Exactly solvable pieces for the SU(3) Heisenberg model on a bond-depleted face-centred cubic lattice, J = (1, 1/4)

SU(3) spins, each with three colours, sit on an infinite face-centred cubic lattice with 1/6 of its bonds removed. Its 3D cell has two sites (A1, A2), and A2(1,0,0) is A2 shifted by (1,0,0) cells. Each cell's ten bonds form two symmetry classes:
class 1, J₁ = 1: A1–A2, A1–A2(1,0,0), A1–A2(0,−1,0), A1–A2(0,0,−1), A1–A2(1,−1,0), A1–A2(1,0,−1), A1–A2(0,−1,−1), A1–A2(1,−1,−1) (making a connected net)
class 2, J₂ = 1/4: A1–A1(1,0,0), A2–A2(0,1,0) (making chains)
H = Σ J Pᵢⱼ counts each bond once, and Pᵢⱼ swaps two sites' colours. Bound the ground-state energy per site, e.

Decimal bounds are rounded outwards (lower ones down, upper ones up). Gaps and percentages come from the printed numbers.

Let pₖ be the mean of ⟨P⟩ over class k. The classes have 4 and 1 bonds per site, so e = 4p₁ + (1/4)p₂. An operator inequality on a small piece, averaged over its symmetry copies, constrains p₁ and p₂ in any state. Minimizing e under such constraints gives a lower bound. A piece's sites are numbered as listed. The sum C of all swaps within a set equals Σ (column − row) over the boxes of its Young diagram, which has at most three rows, and subsets' diagrams combine by the Littlewood–Richardson rule. Diagrams are given by row lengths, in the order of the C terms.

Single bonds allow −1 ≤ p₁, p₂ ≤ 1, so e ≥ −17/4, with the optimum p = (−1, −1).

Stars.
(a) On the eight-arm star {A1, A2, A2(1,0,0), A2(0,−1,0), A2(0,0,−1), A2(1,−1,0), A2(1,0,−1), A2(0,−1,−1), A2(1,−1,−1)}, P₁₂+P₁₃+P₁₄+P₁₅+P₁₆+P₁₇+P₁₈+P₁₉ = C(1…9) − C(2…9) has minimum −2, at [4,4,1] [4,4] (C = 6, 8), [5,3,1] [5,3] (C = 8, 10), [6,2,1] [6,2] (C = 12, 14) and others, and next −1. Its eight bonds of class 1 give 8p₁ ≥ −2, which the last optimum's −8 violates.
(b) On the ten-arm star {A1, A2, A1(1,0,0), A1(−1,0,0), A2(1,0,0), A2(0,−1,0), A2(0,0,−1), A2(1,−1,0), A2(1,0,−1), A2(0,−1,−1), A2(1,−1,−1)}, P₁₂+P₁₃+P₁₄+P₁₅+P₁₆+P₁₇+P₁₈+P₁₉+P₁,₁₀+P₁,₁₁ = C(1…11) − C(2…11) has minimum −2, at [5,5,1] [5,5] (C = 13, 15), [6,4,1] [6,4] (C = 15, 17), [7,3,1] [7,3] (C = 19, 21) and others, and next −1. Its bonds 1–2, 1–5, 1–6, 1–7, 1–8, 1–9, 1–10, 1–11 (class 1) and 1–3, 1–4 (class 2) give 8p₁ + 2p₂ ≥ −2, which the last optimum's −10 violates.
By (a) and (b), e = (3/8)(8p₁) + (1/8)(8p₁ + 2p₂) ≥ −3/4 − 1/4 = −1, now at p = (−1/4, 0).

Simplices.
(c) On the tetrahedron {A1, A2, A1(−1,0,0), A2(0,−1,0)}, P₁₂+P₁₃+P₁₄+P₂₃+P₂₄+P₃₄ = C(1…4) has minimum −2, at [2,1,1], and next 0, at [2,2]. Its bonds 1–2, 1–4, 2–3, 3–4 (class 1) and 1–3, 2–4 (class 2) give 4p₁ + 2p₂ ≥ −2, which the last optimum's −1 satisfies.
They gain nothing, as p = (−1/4, 0) still satisfies the one inequality kept for these pieces.

Complete multipartite pieces.
(d) On the square {A1, A1(1,0,0), A2(1,0,0), A2(1,−1,0)} (opposite corners first), P₁₃+P₁₄+P₂₃+P₂₄ = C(1…4) − C(3,4) − C(1,2) has minimum −2, at [2,1,1] [2] [1,1] (C = −2, 1, −1) and [2,2] [2] [2] (C = 0, 1, 1), up to swapping like groups of sites, and next 0, for example at [2,1,1] [1,1] [1,1] (C = −2, −1, −1). Its four bonds of class 1 give 4p₁ ≥ −2, which the last optimum's −1 satisfies.
They gain nothing, as p = (−1/4, 0) still satisfies all 3 inequalities kept for these pieces. The others are 2p₁ + 2p₂ ≥ −2, from equal weights on the square {A1, A2, A1(−1,0,0), A2(0,−1,0)} (opposite corners first); and 8p₁ + p₂ ≥ −3, from equal weights on the complete multipartite graph of 1 + 1 + 4 sites {A1, A1(1,0,0), A2(1,0,0), A2(1,−1,0), A2(1,0,−1), A2(1,−1,−1)}.

Pieces with weighted inner bonds gain nothing, as p = (−1/4, 0) still satisfies all 33 inequalities kept for these pieces, which aren't listed here.

Trial states give upper bounds.
A group of n sites, antisymmetrized in n colours, has P = −1 inside. Between groups of n and m sites with s colours in common, ⟨P⟩ = s/(nm).
Colour {A1} with 1, {A2, A1(0,1,1)} with 2,3, {A2(0,1,0)} with 1 and {A1(0,2,0), A2(1,2,0)} with 2,3, and repeat by (1,0,0), (0,3,0) and (0,0,1). Then p₁ = (2 × (−1) + 16 × 0 + 6 × 1/2)/24 = 1/24 and p₂ = (2 × 0 + 3 × 1/2 + 1)/6 = 5/12, so e ≤ 13/48 < 0.2709.
Colour {A1, A2, A1(−1,0,0)} with 1,2,3 and {A2(0,0,1), A1(0,0,2), A2(0,−1,1)} with 1,2,3, and repeat by (1,1,−1), (1,−1,0) and (0,1,1). Then p₁ = (4 × (−1) + 20 × 1/3)/24 = 1/9 and p₂ = (2 × (−1) + 4 × 1/3)/6 = −1/9, so e ≤ 5/12 < 0.4167.
Random colours have e = 17/12, and the first state gains 55/48 on that.

Each row keeps the pieces above it, except in the last column. Gaps run from the exact fractions above to the 13/48 of the first state, relative to that gain.
pieces added | inequalities kept for these pieces (the strongest for each left side) | e ≥ | gap | e ≥ from these and single bonds
single bonds | 4 | −4.2500 | 395% | −4.2500
stars | 7 | −1.0000 | 111% | −1.0000
simplices | 1 | −1.0000 | 111% | −3.7500
complete multipartite pieces | 3 | −1.0000 | 111% | −1.7500
pieces with weighted inner bonds | 33 | −1.0000 | 111% | −1.7500
The last column also rests on:
  12p₁ + p₂ ≥ −5, from weights 2 (1–3, 1–4, 1–5, 2–3, 2–4, 2–5) and 1 (1–2) on the 5-site piece {A1, A1(1,0,0), A2(1,0,0), A2(1,−1,0), A2(1,0,−1)}
  for simplices, e = (7/2)p₁ + (1/8)(4p₁ + 2p₂) ≥ −7/2 − 1/4 = −15/4
  for complete multipartite pieces, e = (1/2)(4p₁) + (1/4)(8p₁ + p₂) ≥ −1 − 3/4 = −7/4
  for pieces with weighted inner bonds, e = (1/12)(−p₂) + (1/3)(12p₁ + p₂) ≥ −1/12 − 5/3 = −7/4
Of the inequalities kept in all rows together, 37 aren't printed above, as no bound in the table needs them.

So −1.0000 ≤ e ≤ 0.2709. The first state leaves slack 7/3 in (a) and 19/6 in (b). Multiplied by 3/8 and 1/8, that is 69% and 31% of the gap of 61/48. With e ≤ 13/48, single bonds and the lettered inequalities force −0.250 ≤ p₁ ≤ 0.131.

Varying J₂ alone also uses:
  10p₁ + 8p₂ ≥ −6, from weights 3 (1–2, 1–3, 1–4, 1–5) and 2 (3–4, 3–5, 4–5) on the 5-site piece {A1, A1(1,0,0), A2, A1(−1,0,0), A2(0,−1,0)}
The bound is then a broken line:
J₂ | optimal p | e ≥
0 to 1 | (−1/4, 0) | −1
1 to 2 | (−1/11, −7/11) | −4/11 − (7/11)J₂